One electron on the bare nuclei of CH₄ClN (SMILES NCCl)

The 7 nuclei of CH₄ClN are fixed by this idealized Z-matrix, in bohr and degrees:
N1
C2 N1 2.75
Cl3 C2 3.35 N1 105
H4 N1 1.95 C2 107 Cl3 −55
H5 N1 1.95 C2 107 Cl3 55
H6 C2 2.05 N1 111 H4 −175
H7 C2 2.05 N1 111 H4 60
One nonrelativistic electron in ℝ³ has H = −½Δ − Σ Zᵢ/rᵢ in atomic units. We enclose the deepest levels of this ion, CH₄ClN³³⁺.

Bounds are rounded outwards (lower ones down, upper ones up). Percentages come from the printed numbers.

Near a nucleus Z, the other 6 attract by Φ + U₁ + U₂ + …, where the multipole Uₗ has the angular mean square (Mₗrˡ)²/(2l+1), so M₁ is the field. Its 1s level should be near e = −Z²/2 − Φ. Distances are shown rounded, but all sums use them unrounded.
Cl3: Φ = 7/4.85 + 6/3.35 + 2×1/4.96 + 1/4.51 + 1/4.40 ≈ 4.086, so e ≈ −148.586. The fields, 0.53 from C2, 0.30 from N1, 0.052 from H7, 0.049 from H6 and 2 more, combine to M₁ = 0.947; M₂ = 0.219 and M₃ = 0.053.

Cutting space into disjoint balls and their exterior, with Neumann conditions, lowers every level. For a nucleus alone in a ball of radius d, the slopes of hydrogen's regular s and p solutions at Zd give floors, in units of Z²: Cl (d = 0.9) has its first two levels above −0.501×289 and −0.126×289; N (d = 0.7) has no level under −0.508×49; C (d = 0.7) has no level under −0.522×36; H (d = 0.6) has no level under −2.557. In Cl3's ball the others attract by at most Σ Z/(distance − 0.9) ≈ 7/3.95 + 6/2.45 + 2×1/4.06 + 1/3.61 + 1/3.50, which rounds up to 5.3. The exterior's potential is harmonic, so it is lowest on some ball's surface. For each ball, here are that attraction, the floors under its first two levels, and the floor under the potential on its surface.
ball | others | first | second | surface
N1 | 9.3 | −34.2 | – | −19.3
C2 | 12.0 | −30.8 | – | −20.6
Cl3 | 5.3 | −150.1 | −41.8 | −24.2
H4 (the worst H) | 11.9 | −14.5 | – | −13.6
So at most one level lies under ρ = −41.8, set by Cl3's second level, and the ground energy is at least −150.1, against −578 for the united atom. The balls tried give no ρ a full hartree above the 1s levels of C and N, so those aren't enclosed.

With that count, Temple's lower bound lies about σ²/(−41.8 − e) under the energy of a trial function with variance σ². A plain 1s has σ² ≈ M₁²/Z² + 9M₂²/2Z⁴ + 45M₃²/Z⁶. The factor 1 + Σ Uₗ(1/(lZ²) + r/((l+1)Z)), over l ≤ L, cancels those multipoles and gains about 9M₁²/4Z⁴ + 15M₂²/2Z⁶ + 525M₃²/8Z⁸.
Cl3: σ² ≈ 0.947²/289 + 0.219²/18560 + 0.053²/536390 ≈ 0.0031, and with every remainder bounded it is at most 0.0032, costing 0.0032/107 = 3.0×10⁻⁵. Polarizing gains 2.4×10⁻⁵ + 1.5×10⁻⁸ + 2.6×10⁻¹¹, and leaves σ² ≤ 2.8×10⁻⁶, 1.0×10⁻⁸, 4.3×10⁻⁹ for L = 1, 2, 3.

Temple's and Ritz's bounds take 80 ms of interval arithmetic. The table has the level's enclosure without polarization, its widths before rounding as L grows, and the best enclosure.
level | near | L=0 | widths at L=1, 2, 3 | best | width/Φ
1 | Cl3 | [−148.585828, −148.585797] | 3×10⁻⁸, 1×10⁻¹⁰, 5×10⁻¹¹ | [−148.585822185, −148.585822184] | 2×10⁻⁸%

To more digits Cl3's e is in [−148.5857980, −148.5857979], so level 1 lies between 2.41×10⁻⁵ and 2.43×10⁻⁵ below it. The balls' −150.1 was 1.0% too low.